A moment bootstrap for the spinless t–V model on a chain with triangles, hexagons and four sites per cell at n = 3/4

Spinless fermions move on an infinite one-dimensional lattice with sites A, B, C and D in each cell. Each cell's bonds, with the far end's cell offset in brackets, are of five types:
  α: A–B
  β: A–D, B–D
  γ: C–D
  δ: B–A(1)
  ζ: C–C(1)
Each site has three bonds.

  H = Σ_bonds [−t T_ij + V n_i n_j],

with T_ij = c†_i c_j + h.c. and n_i = c†_i c_i. Here t = 1 and V = 4. There are n = 3/4 fermions per site, or 3 per cell, and e is the ground-state energy per site. Which families of operators raise the lower bound on e most?

Bounds on e are rounded outwards (lower ones down, upper ones up), and a tiny safety margin can shift even round values. Gaps and percentages come from the rounded bounds.

For any operators O_a, the matrix ⟨O_a† O_b⟩ is positive semidefinite. The expectation values (moments) of a ground state averaged over the symmetries of H obey this. So the least energy of all symmetric moments that do, and that have the given density, is a lower bound, which a sum of squares certifies. Sites are named by position, so B1 is site B of cell 1. The equations of motion
  [c(A1), H] = −[c(B0) + c(B1) + c(D1)] + 4 [n(B0) + n(B1) + n(D1)] c(A1),
  [c(C1), H] = −[c(C0) + c(D1) + c(C2)] + 4 [n(C0) + n(D1) + n(C2)] c(C1),
  [c(D0), H] = −[c(A0) + c(B0) + c(C0)] + 4 [n(A0) + n(B0) + n(C0)] c(D0)
suggest which O to try.

Positive density matrices on single bonds, kept throughout, give e ≥ 2.24999. At that optimum the amplitudes g = ⟨c†_i c_j⟩ around site A have Σg² = 3 × 0.250² ≈ 0.188, about at Pauli's limit ⟨n⟩(1 − ⟨n⟩) = 0.750 × 0.250 ≈ 0.188. Operators are taken from windows: those of radius 0 to 4, counted in bonds, around the sites A0 B0 D0 hold 3, 6, 12, 16 and 22 sites. Taking as O every c_i and c†_i in the largest window gives 2.48720. With windows of radius 0, 1, 2, 3 and 4 this bound is 2.37880, 2.38307, 2.47543, 2.48588 and 2.48720.

Upper bounds come from trial states. Uncorrelated sites, filled at random, have energy 3.375. A Hartree–Fock state in a tripled cell (densities that differ by up to 0.51 on equivalent sites) gives e ≤ 2.62266. Matrix-product states of bond dimension 16, 40 and 100 give e ≤ 2.58156, 2.58058 and 2.58055. A gap is the distance from a lower bound to 2.58055, relative to the energy 3.375 − 2.58055 = 0.79445 gained over the uncorrelated sites.

Each round now tries every remaining family and keeps the best. One-site operators fill the window of radius 4, and the others that of radius 3, which has 20 bonds. Here a pair i, j is a bond; a triple i, j, k is any three connected sites; l is two bonds from i; ñ_i = n_i − ½. Adjoints are included. The 5-site ρ is the density matrix of the sites A0 B0 C0 D0 A1 and C0 A1 C1 D1 C2. A ground state also has ⟨[H, O]⟩ = 0, which is tried for number-conserving O of low degree whose equation needs no new moments. Trials above a size limit were skipped. Each entry is the rise of the rounded lower bound, in percent of the distance 0.09335 from 2.48720 to the upper bound, and 0 stands for anything under 0.05.
family | new moments at first | round 1 | round 2 | round 3 | round 4 | round 5
{n_i, c†_i c_j} | 239 | 16.1 | 0.1 | 1.7 | kept | kept
c_i c_j | 57 | 0 | 0 | 0 | 0 | 0.1
ñ_i c_j | 369 | 59.6 | kept | kept | kept | kept
ñ_i ñ_j | 56 | 0 | 0 | 0 | 1.0 | not tried
c†_i c_j c_k | 1361 | 0 | not tried | not tried | not tried | not tried
ñ_i ñ_j c_k | 1494 | 2.6 | not tried | not tried | not tried | not tried
c†_i c_l | 225 | 0 | 0 | 0 | 4.1 | kept
5-site ρ | 215 | 17.3 | 4.0 | kept | kept | kept
⟨[H, O]⟩ = 0 | 0 | no equations | 1.3 | 1.5 | 1.4 | 1.4
Once {n_i, c†_i c_j} is in, the gain from c†_i c_l grows from 0% to 4.1%. Once 5-site ρ is in, the gain from {n_i, c†_i c_j} grows from 0.1% to 1.7%. Most of what {n_i, c†_i c_j} offered in round 1 is also supplied by ñ_i c_j. Most of what 5-site ρ offered in round 1 is also supplied by ñ_i c_j.

In the ladder each row adds to those above it. The last columns are some uncertified means at one optimum. Sums and limits use their unrounded values.
added | moments | largest matrix | seconds for this solve alone | lower bound | gap | T_ij on β | n_i n_j on β | n_i n_j on γ | n_i n_j on δ | n_i n_j on ζ | Σg² | Pauli's limit
bonds only | 13 | 2 | <0.1 | 2.24999 | 42% | 0.500 | 0.500 | 0.500 | 0.500 | 0.500 | 0.188 | 0.188
c_i | 57 | 22 | <0.1 | 2.48720 | 12% | 0.207 | 0.527 | 0.559 | 0.441 | 0.505 | 0.112 | 0.201
ñ_i c_j | 426 | 62 | 0.3 | 2.54283 | 4.7% | 0.141 | 0.581 | 0.567 | 0.433 | 0.417 | 0.100 | 0.203
5-site ρ | 581 | 62 | 0.4 | 2.54661 | 4.3% | 0.155 | 0.576 | 0.562 | 0.439 | 0.422 | 0.096 | 0.202
{n_i, c†_i c_j} | 780 | 63 | 0.6 | 2.54823 | 4.1% | 0.156 | 0.571 | 0.559 | 0.442 | 0.429 | 0.093 | 0.201
c†_i c_l | 1298 | 121 | 2 | 2.55203 | 3.6% | 0.155 | 0.570 | 0.563 | 0.438 | 0.435 | 0.093 | 0.202
⟨[H, O]⟩ = 0 | 1298 | 121 | 2 | 2.55333 | 3.4% | 0.151 | 0.579 | 0.563 | 0.439 | 0.421 | 0.094 | 0.202

From the bound 2.55333 after round 5, leaving out ñ_i c_j costs 0.00908; c_i costs 0.00898; {n_i, c†_i c_j} costs 0.00535; 5-site ρ costs 0.00521; c†_i c_l costs 0.00379; ⟨[H, O]⟩ = 0 costs 0.00130.

The gap 0.02722 of the best bound splits among the terms of H by the difference of their uncertified means:
term | coefficient per site | mean in the bound | in the best trial state | part of the gap
T_ij on α bonds | −0.25 | 0.3751 | 0.3664 | 0.002
n_i n_j on α bonds | 1 | 0.4441 | 0.4312 | −0.013
T_ij on β bonds | −0.5 | 0.1514 | 0.1562 | −0.002
n_i n_j on β bonds | 2 | 0.5787 | 0.5790 | 0.001
T_ij on γ bonds | −0.25 | 0.3101 | 0.2912 | 0.005
n_i n_j on γ bonds | 1 | 0.5626 | 0.5814 | 0.019
T_ij on δ bonds | −0.25 | 0.4628 | 0.4613 | 0.0004
n_i n_j on δ bonds | 1 | 0.4390 | 0.4225 | −0.017
T_ij on ζ bonds | −0.25 | 0.4329 | 0.4047 | 0.007
n_i n_j on ζ bonds | 1 | 0.4214 | 0.4464 | 0.025

Result: 2.55333 ≤ e ≤ 2.58055, a gap of 3.4%. The best mean-field energy found, 2.62266, is too high by 0.04211 to 0.06933.